Cluster expansion of a lattice gas on the breathing pyrochlore lattice: how to share the energy among clusters

The infinite breathing pyrochlore lattice has sites (0,0,0), (2,2,0), (2,0,2), (0,2,2), repeated with periods (5,5,0), (5,0,5) and (0,5,5), with metric R² = x² + y² + z². Each site has an occupation n = 0 or 1, and H = Σ V nᵢnⱼ + Σ W nᵢnⱼnₖ − Σ μ nᵢ, counting each pair once, with couplings labelled by symmetry class. W₁ acts on every image of the equilateral triangle (0,0,0), (2,2,0), (2,0,2) (1 per site). W₂ acts on every image of the equilateral triangle (−3,0,−3), (−3,−3,0), (0,0,0) (1 per site).

class | R² | example | pairs per site
1 | 8 | (0,0,0) to (2,2,0) | 3/2
2 | 18 | (−3,−3,0) to (0,0,0) | 3/2
3 | 38 | (0,0,0) to (5,−3,2) | 6

Bound the ground-state energy per site, E₀, for (V₁, V₂, V₃, W₁, W₂, μ) = (5, 1, 1, 1, 1, 19), (−3, 1, 1, 1, 1, 2) and (6, −1, 1, 3, −1, 6).

With spatial averages θ = ⟨n⟩, P = ⟨nᵢnⱼ⟩ and T = ⟨nᵢnⱼnₖ⟩, the energy per site is E = (3/2)V₁P₁ + (3/2)V₂P₂ + 6V₃P₃ + W₁T₁ + W₂T₂ − μθ. If a cluster's energy ε averages to E over its symmetry images, then E₀ ≥ min ε. Equal shares divide each coefficient by the number of such terms in the cluster. Optimized shares, from a linear program, move weight between terms that are congruent under the lattice's symmetries. Consistent marginals also allow differences of congruent products that are not in H, which average to zero too. Every bound is checked exactly on all states. The clusters need not be nested, and a site's letter also stands for its value.

sites | cluster | terms in θ, P₁, P₂, P₃, T₁, T₂ | states up to symmetry
6 | a (0,−3,−3), b (−3,0,−3), c (−3,−3,0), d (2,2,0), e (2,0,2), f (0,2,2) | 6, 3, 3, 6, 1, 1 | 20
7 | a (0,−3,−3), b (−3,0,−3), c (−3,−3,0), d (0,0,0), e (2,2,0), f (2,0,2), g (0,2,2) | 7, 6, 6, 6, 4, 4 | 40
10 | a (0,−3,−3), b (−3,0,−3), c (−5,−5,0), d (−3,−3,0), e (0,0,0), f (2,2,0), g (−3,−5,2), k (−5,−3,2), l (2,0,2), m (0,2,2) | 10, 12, 6, 12, 8, 4 | 312
12 | a (−5,0,−5), b (−3,2,−5), c (−3,0,−3), d (−5,2,−3), e (−5,−5,0), f (−3,−3,0), g (0,0,0), k (2,2,0), l (−3,−5,2), m (−5,−3,2), o (2,0,2), p (0,2,2) | 12, 18, 3, 12, 12, 1 | 752

The 7-site cluster can be checked by hand. The table below lists its states up to symmetry, with their sums of the terms in θ, P₁, P₂, P₃, T₁, T₂, and their energies.
For (5, 1, 1, 1, 1, 19), equal shares for (θ, P₁, P₂, P₃, T₁, T₂) are (−19/7, 5/4, 1/4, 1, 1/4, 1/4), which gives ε₁ ≥ −117/14. Adding −(11/14)(e + f + g) − (15/28)d + (27/28)(a + b + c), which averages to 0, gives ε₁′ ≥ −7.
For (−3, 1, 1, 1, 1, 2), equal shares are (−2/7, −3/4, 1/4, 1, 1/4, 1/4), which gives ε₂ ≥ −65/14. Adding (149/252)(e + f + g) + (115/84)d − (22/21)(a + b + c) − (11/12)(ad + bd + cd) + (11/12)(ab + ac + bc), which averages to 0, gives ε₂′ ≥ −3/2.
For (6, −1, 1, 3, −1, 6), equal shares are (−6/7, 3/2, −1/4, 1, 3/4, −1/4), which gives ε₃ ≥ −83/14. Adding −(71/56)(e + f + g) + (71/56)(a + b + c) + (5/8)(ef + eg + fg) − (5/8)(de + df + dg), which averages to 0, gives ε₃′ ≥ −17/8.

abcdefg | sums of its terms | 28ε₁ | 4ε₁′ | 28ε₂ | 36ε₂′ | 28ε₃ | 56ε₃′
0000000 | 0, 0, 0, 0, 0, 0 | 0 | 0 | 0 | 0 | 0 | 0
0000001 | 1, 0, 0, 0, 0, 0 | −76 | −14 | −8 | 11 | −24 | −119
0000011 | 2, 1, 0, 0, 0, 0 | −117 | −23 | −37 | −5 | −6 | −119
0000111 | 3, 3, 0, 0, 1, 0 | −116 | −26 | −80 | −39 | 75 | 42
0001000 | 1, 0, 0, 0, 0, 0 | −76 | −13 | −8 | 39 | −24 | −48
0001001 | 2, 1, 0, 0, 0, 0 | −117 | −22 | −37 | 23 | −6 | −118
0001011 | 3, 3, 0, 0, 1, 0 | −116 | −25 | −80 | −11 | 75 | −27
0001111 | 4, 6, 0, 0, 4, 0 | −66 | −21 | −130 | −54 | 240 | 267
0010000 | 1, 0, 0, 0, 0, 0 | −76 | −7 | −8 | −48 | −24 | 23
0010001 | 2, 0, 0, 1, 0, 0 | −124 | −17 | 12 | −1 | −20 | −40
0010011 | 3, 1, 0, 2, 0, 0 | −137 | −22 | 11 | 19 | 26 | 16
0010100 | 2, 0, 0, 0, 0, 0 | −152 | −21 | −16 | −37 | −48 | −96
0010101 | 3, 1, 0, 1, 0, 0 | −165 | −26 | −17 | −17 | −2 | −40
0010111 | 4, 3, 0, 2, 1, 0 | −136 | −25 | −32 | −15 | 107 | 177
0011000 | 2, 0, 1, 0, 0, 0 | −145 | −19 | −9 | −33 | −55 | −39
0011001 | 3, 1, 1, 1, 0, 0 | −158 | −24 | −10 | −13 | −9 | −53
0011011 | 4, 3, 1, 2, 1, 0 | −129 | −23 | −25 | −11 | 100 | 94
0011100 | 3, 1, 1, 0, 0, 0 | −186 | −28 | −38 | −49 | −37 | −109
0011101 | 4, 3, 1, 1, 1, 0 | −157 | −27 | −53 | −47 | 72 | 38
0011111 | 5, 6, 1, 2, 4, 0 | −79 | −19 | −75 | −54 | 265 | 388
0110000 | 2, 0, 1, 0, 0, 0 | −145 | −13 | −9 | −54 | −55 | 32
0110001 | 3, 0, 1, 2, 0, 0 | −165 | −19 | 39 | 29 | −23 | 25
0110010 | 3, 0, 1, 1, 0, 0 | −193 | −23 | 11 | −7 | −51 | −31
0110011 | 4, 1, 1, 3, 0, 0 | −178 | −24 | 38 | 49 | 23 | 81
0110110 | 4, 1, 1, 2, 0, 0 | −206 | −28 | 10 | 13 | −5 | 25
0110111 | 5, 3, 1, 4, 1, 0 | −149 | −23 | 23 | 51 | 132 | 298
0111000 | 3, 0, 3, 0, 0, 1 | −200 | −23 | 4 | −54 | −100 | −58
0111001 | 4, 1, 3, 2, 0, 1 | −185 | −24 | 31 | 2 | −26 | −16
0111010 | 4, 1, 3, 1, 0, 1 | −213 | −28 | 3 | −34 | −54 | −72
0111011 | 5, 3, 3, 3, 1, 1 | −156 | −23 | 16 | 4 | 83 | 131
0111110 | 5, 3, 3, 2, 1, 1 | −184 | −27 | −12 | −32 | 55 | 75
0111111 | 6, 6, 3, 4, 4, 1 | −78 | −15 | −6 | −3 | 276 | 481
1110000 | 3, 0, 3, 0, 0, 1 | −200 | −17 | 4 | −9 | −100 | 13
1110001 | 4, 0, 3, 2, 0, 1 | −220 | −23 | 52 | 74 | −68 | 6
1110011 | 5, 1, 3, 4, 0, 1 | −205 | −24 | 79 | 130 | 6 | 118
1110111 | 6, 3, 3, 6, 1, 1 | −148 | −19 | 92 | 168 | 143 | 391
1111000 | 4, 0, 6, 0, 0, 4 | −234 | −24 | 38 | −15 | −166 | −119
1111001 | 5, 1, 6, 2, 0, 4 | −219 | −25 | 65 | 41 | −92 | −77
1111011 | 6, 3, 6, 4, 1, 4 | −162 | −20 | 78 | 79 | 45 | 126
1111111 | 7, 6, 6, 6, 4, 4 | −56 | −8 | 84 | 108 | 266 | 532

For (5, 1, 1, 1, 1, 19), take particles only where y ≡ 0 mod 5 (4-site cell, space group Imm2). Its moments (θ, P₁, P₂, P₃, T₁, T₂) are (1/2, 1/6, 1/6, 1/6, 0, 0), so E₀ ≤ −7. The table gives a lowest state of each cluster under equal shares, and its lower bounds. Gaps, in brackets, are relative to the ordering energy (a uniformly random configuration’s energy minus this one’s), −11/2 + 7 = 3/2. Consistent marginals gain nothing over optimized shares on these clusters.

sites | lowest state | equal | optimized
6 | 111001 | −49/6 (78%) | −23/3 (44%)
7 | 1111000 | −117/14 (90%) | −7
10 | 1100001111 | −79/10 (60%) | −7
12 | 110110011111 | −41/4 (217%) | −7

So E₀ = −7. On 6 sites equal shares pick 111001, which, averaged over the cluster's symmetries, gives ⟨a⟩ = 1 but ⟨d⟩ = 1/3, although these are congruent.

For (−3, 1, 1, 1, 1, 2), take particles only where y ≡ 0 mod 2 (8-site cell, space group P-4m2). Its moments are (1/2, 1/2, 1/6, 1/6, 1/2, 0), so E₀ ≤ −3/2. Gaps, in brackets, are relative to the ordering energy, 3/2. Consistent marginals gain nothing over optimized shares on these clusters.

sites | lowest state | equal | optimized
6 | 000111 | −9/2 (200%) | −19/10 (27%)
7 | 0001111 | −65/14 (210%) | −3/2
10 | 0010011111 | −16/5 (113%) | −3/2
12 | 110110011111 | −7/2 (133%) | −11/6 (22%)

So E₀ = −3/2.

For (6, −1, 1, 3, −1, 6), take particles only at (0,−3,−3), (−3,0,−3), (−3,−3,0), (0,0,0), with periods (10,0,0), (0,10,0), (0,0,10) (16-site cell, space group P-43m). Its moments are (1/4, 0, 1/4, 0, 0, 1/4), so E₀ ≤ −17/8. Gaps, in brackets, are relative to the ordering energy, 5/8 + 17/8 = 11/4. Consistent marginals gain nothing over optimized shares on these clusters.

sites | lowest state | equal | optimized
6 | 111000 | −11/2 (123%) | −13/6 (1.5%)
7 | 1111000 | −83/14 (138%) | −17/8
10 | 1101100000 | −49/10 (101%) | −17/8
12 | 001001100000 | −4 (68%) | −17/8

So E₀ = −17/8.

The linear programs for the two largest clusters took 0.1 s on 10 sites and 0.3 s on 12 sites.